A one-dimensional cluster A₃BC with contact forces

The real line holds three bosons A of mass 1, one particle B of mass 2 and one particle C of mass 1. H = Σpᵢ²/2mᵢ + Σgᵢⱼδ(xᵢ − xⱼ) over ten pairs (ħ = 1), where g(AA) = −2, g(AB) = −2, g(AC) = 0 and g(BC) = −3. Is A₃BC stable, and where is the bottom E of its spectrum?

Decimal bounds, including those on the margin of stability, are rounded outwards (lower ones down, upper ones up). Percentages come from the printed bounds.

A pair of reduced mass μ has the cusp exp(−κ|x|), with κ = −μg: κ(AA) = 2 × 1/2 = 1, κ(AB) = 2 × 2/3 = 4/3, κ(AC) = 0 × 1/2 = 0 and κ(BC) = 3 × 2/3 = 2. So A₂ is bound at −½ × 1 × 2 = −1, AB is bound at −½ × 4/3 × 2 = −4/3 and BC is bound at −½ × 2 × 3 = −3.

Hall–Post: the internal kinetic energy is the sum of the pairs' relative ones with weights (mᵢ + mⱼ)/6, and each weight divides that pair's energy. That gives E ≥ −3 × 1/(1/3) − 3 × (4/3)/(1/2) − 3/(1/2) = −23.

Barta: E is at least the least Hψ/ψ of any positive ψ. The product ψ of the ten cusps cancels every δ, and decays in each gap at the rate a = Σκ of the pairs spanning it. With vᵢ = −∂ᵢ ln ψ/mᵢ, the ten orderings up to reflection have
ordering | a | v | Hψ/ψ = −Σ½mv² | probability
AAABC | 10/3, 14/3, 4, 2 | −10/3, −4/3, 2/3, 1, 2 | −29/3 | 5/22
AAACB | 10/3, 14/3, 4, 6 | −10/3, −4/3, 2/3, −2, 3 | −53/3 | 5/66
AABAC | 10/3, 14/3, 16/3, 2 | −10/3, −4/3, −1/3, 10/3, 2 | −127/9 | 15/88
AABCA | 10/3, 14/3, 16/3, 10/3 | −10/3, −4/3, −1/3, 2, 10/3 | −127/9 | 9/88
AACAB | 10/3, 14/3, 20/3, 6 | −10/3, −4/3, −2, 2/3, 3 | −53/3 | 1/22
AACBA | 10/3, 14/3, 20/3, 10/3 | −10/3, −4/3, −2, 5/3, 10/3 | −151/9 | 9/110
ABAAC | 10/3, 20/3, 16/3, 2 | −10/3, −5/3, 4/3, 10/3, 2 | −151/9 | 21/176
ABACA | 10/3, 20/3, 16/3, 10/3 | −10/3, −5/3, 4/3, 2, 10/3 | −151/9 | 63/880
ACAAB | 10/3, 16/3, 20/3, 6 | −10/3, −2, −4/3, 2/3, 3 | −53/3 | 7/176
BAAAC | 6, 20/3, 16/3, 2 | −3, −2/3, 4/3, 10/3, 2 | −53/3 | 35/528
The least value, in AAACB, AACAB, ACAAB and BAAAC, proves E ≥ −53/3 ≥ −17.6667. The probabilities go as 1/Πa, and averaging gives E ≤ −161/11 ≤ −14.6363.

The v need not be a gradient. Squaring ∂ᵢ + mᵢvᵢ proves E ≥ −max Σ½mv² whenever the separation speeds of two neighbours, before and after their exchange, add up to at least −2g: 4 for AA, 4 for AB, 0 for AC and 6 for BC. The optimum rounds to this, with v reversed and negated in mirror images.
ordering | v | Σ½mv²
AAABC | −3.81, −1.81, 0.19, 1.17, 3.07 | 14.9955
AAACB | −3.34, −1.34, 0.66, −1.4, 2.7 | 14.9634
AABAC | −3.63, −1.63, −0.01, 3.01, 2.26 | 15.00085
AABCA | −3.48, −1.48, −0.28, 2.38, 3.13 | 14.95945
AACAB | −3.22, −1.22, −1.59, 0.47, 2.77 | 14.9758
AACBA | −3.21, −1.21, −1.82, 1.52, 3.22 | 15.0349
ABAAC | −3.47, −1.32, 1.06, 3.06, 1.99 | 14.9865
ABACA | −3.32, −1.47, 1.33, 1.94, 3.01 | 14.9684
ACAAB | −3.05, −1.75, −1.38, 0.62, 2.77 | 14.9998
BAAAC | −2.68, −0.83, 1.17, 3.17, 1.87 | 14.9842
In AABAC, for instance, AA has 2 × 2 = 4, AB has 1.62 + 2.38 = 4 with ABAAC, BA has 3.02 + 0.98 = 4 with AAABC and AC has −0.75 + 0.75 = 0 with AABCA. Hence E ≥ −15.0349.

For an upper bound, let the rate in a gap depend freely on the two groups that it separates: a = 3.4 for A–A₂BC, 5.7 for B–A₃C, 2.4 for C–A₃B, 4.9 for A₂–ABC, 6.5 for AB–A₂C, 5.4 for AC–A₂B and 4.6 for BC–A₃.
ordering | probability, rounded to sum to 1 | v | Σ½mv² | contacts Σga
AAABC | 0.1845 | −3.4, −1.5, 0.3, 1.1, 2.4 | 11.04 | −6.8 − 9.8 − 9.2 − 7.2 = −33
AAACB | 0.0777 | −3.4, −1.5, 0.3, −1.1, 2.85 | 15.68 | −6.8 − 9.8 − 17.1 = −33.7
AABAC | 0.1571 | −3.4, −1.5, −0.25, 3, 2.4 | 14.35 | −6.8 − 9.8 − 10.8 = −27.4
AABCA | 0.1109 | −3.4, −1.5, −0.25, 2, 3.4 | 14.75 | −6.8 − 9.8 − 16.2 = −32.8
AACAB | 0.0550 | −3.4, −1.5, −1.6, 0.8, 2.85 | 16.63 | −6.8 − 11.4 = −18.2
AACBA | 0.0921 | −3.4, −1.5, −1.6, 1.55, 3.4 | 16.37 | −6.8 − 19.5 − 6.8 = −33.1
ABAAC | 0.1185 | −3.4, −1.55, 1.1, 3, 2.4 | 16.17 | −6.8 − 13 − 10.8 = −30.6
ABACA | 0.0836 | −3.4, −1.55, 1.1, 2, 3.4 | 16.57 | −6.8 − 13 = −19.8
ACAAB | 0.0499 | −3.4, −2, −1.1, 0.8, 2.85 | 16.83 | −13 − 11.4 = −24.4
BAAAC | 0.0707 | −2.85, −0.8, 1.1, 3, 2.4 | 16.43 | −11.4 − 13 − 10.8 = −35.2
The unrounded entries give E ≤ −14.8176, and sums of 3, 8 and 24 such functions, with identical particles told apart and then symmetrized, give −14.8446, −14.8833 and −14.8946 (3.0 s).

Against E ≤ −14.8946, relative gaps are 54% for Hall–Post, 19% for Barta and 0.63% for the unrounded v, whose bound is −14.9881 (30 ms). Uncertified, the optimum's multipliers (and the trial state) give probability 0.148 (0.167) to AAABC, 0.152 (0.153) to AABAC and 0.131 (0.125) to ABAAC, the trial state's three likeliest orderings, while ⟨δ⟩ is 1.81 (1.80) for AA, 2.13 (2.12) for AB, 1.18 (1.23) for AC and 2.12 (2.09) for BC.

The same bound on the fragments gives thresholds of at least −11.6649 for C + A₃B, at least −8.1108 for A + A₂BC, −7 for BC + A₃, at least −5.4430 for A₂ + ABC, at least −4.8890 for AC + A₂B, at least −4.0001 for B + A₃C and at least −2.3335 for AB + A₂C. So A₃BC is stable, by at least 3.2297, or about 22% of |E|.